How low can the lattice energy of rigid-ion ThTe₂ be, over all crystal structures?

Ions are modelled as classical hard spheres with central point charges: Th⁴⁺ of radius 1.05 Å and Te²⁻ of radius 2.2 Å. Two ions that don't overlap have the energy Z_i Z_j/r, with r in Å, so the unit is e²/(4πε₀ Å), about 14.4 eV. The radii only define a model, which needn't reproduce a real compound. Bound E₀, the infimum of the Ewald energy per formula unit over all periodic arrangements with the composition ThTe₂, at any density and with any cell.

Bounds are rounded outwards (lower ones down, upper ones up). Gaps and the bounds on M come from the printed energy bounds.

Onsager spreads each charge over its ion's surface. By Newton's theorem no pair energy changes, and the total with the self-energies Z²/(2R) is a nonnegative field energy. So E₀ ≥ −(16/1.05 + 8/2.2)/2 ≈ −(15.2381 + 3.6364)/2 ≥ −9.44. Shells of like sign may overlap, since that only lowers their repulsion. So the cations' shells can grow by δ if the anions' shrink by δ. The best δ solves 16/(1.05 + δ)² = 8/(2.2 − δ)², and δ = 0.85 gives E₀ ≥ −(16/1.9 + 8/1.35)/2 ≈ −(8.4211 + 5.9259)/2 ≥ −7.18.

The contact distances are Th–Th 2.1, Th–Te 3.25, Te–Te 4.4, and the radius ratio is 0.48. Each structure type (or its antitype) below has its free parameters tuned within a range and is shrunk until ions touch. Only the lowest six of seven types, and their nearest shells, are listed.
type | Te around Th | touching, to 0.5% | volume (Å³) | E, at most
rutile (c/a = 0.62) | 6 at 3.25, 4 at 5.78 | Th–Te, Te–Te | 142 | −5.890
anatase (c/a = 2.17) | 6 at 3.25, 8 at 5.94 | Th–Te, Te–Te | 148 | −5.809
CdI₂ (c/a = 1.43) | 6 at 3.25, 6 at 5.79 | Th–Te, Te–Te | 136 | −5.596
ideal cristobalite | 4 at 3.25, 12 at 8.18 | Th–Te | 423 | −5.481
cuprite | 4 at 3.25, 12 at 6.22 | Th–Te | 211 | −5.467
fluorite | 8 at 3.81, 24 at 7.30 | Te–Te | 170 | −5.289
The first is P4₂/mnm with a = 7.712 and c/a = 0.62, Th at (0, 0, 0), Te at (0.298, 0.298, 0).
The rutile type lies 1.29 above the better smearing bound. No shells overlap in it, so all of that is field energy.

More generally, replace each pair energy by a smooth h_ij(r) that is no larger beyond contact. If the matrix of Fourier transforms ĥ_ij(k) is positive semidefinite, the sum of h over all pairs and self-pairs is a sum of squares over k, so E₀ ≥ −[h_ThTh(0) + 2h_TeTe(0)]/2. A semidefinite program takes h_ij as a Gaussian-smoothed pair energy plus a polynomial in r² times a Gaussian, and interval arithmetic verifies it. Its dual is the relaxed optimum, a set of neighbour shells (uncertified, and counted only above 0.02 neighbours) that no crystal need have. Gaps are relative to the best lattice energy found.
method | Te touching Th | h_ThTh(0), h_TeTe(0) | lower bound | gap | seconds (per Gaussian width)
ionic radii | – | 15.238, 1.818 | −9.44 | 60% | –
shifted radii | – | 8.421, 2.963 | −7.18 | 22% | –
degree 3 | 7.49 | 6.226, 3.134 | −6.247 | 6.1% | 0.2
degree 7 | 6.87 | 6.309, 2.938 | −6.093 | 3.4% | 0.3
degree 15 | 6.79 | 6.310, 2.925 | −6.080 | 3.2% | 0.5
degree 23 | 6.79 | 6.3099, 2.9242 | −6.080 | 3.2% | 0.7
So −6.080 ≤ E₀ ≤ −5.890.

nearest shells | relaxed optimum | rutile type
Th around Th | 12.8 at 5.61, 0.66 at 6.78 | 2 at 4.78, 8 at 5.95
Te around Th | 6.79 at 3.25, 16.1 at 5.93 | 6 at 3.25, 4 at 5.78
Te around Te | 12.1 at 4.40, 11.5 at 6.59 | 1 at 4.41, 8 at 4.60
Without the hard cores between like charges, the bound falls to −6.420, and the optimum has Te–Te pairs at 3.58.

Write E = −8M/3.25, so that M is the Madelung constant at the contact distance. The rutile type has M ≥ 2.392, and no arrangement of these ions has M > 2.470.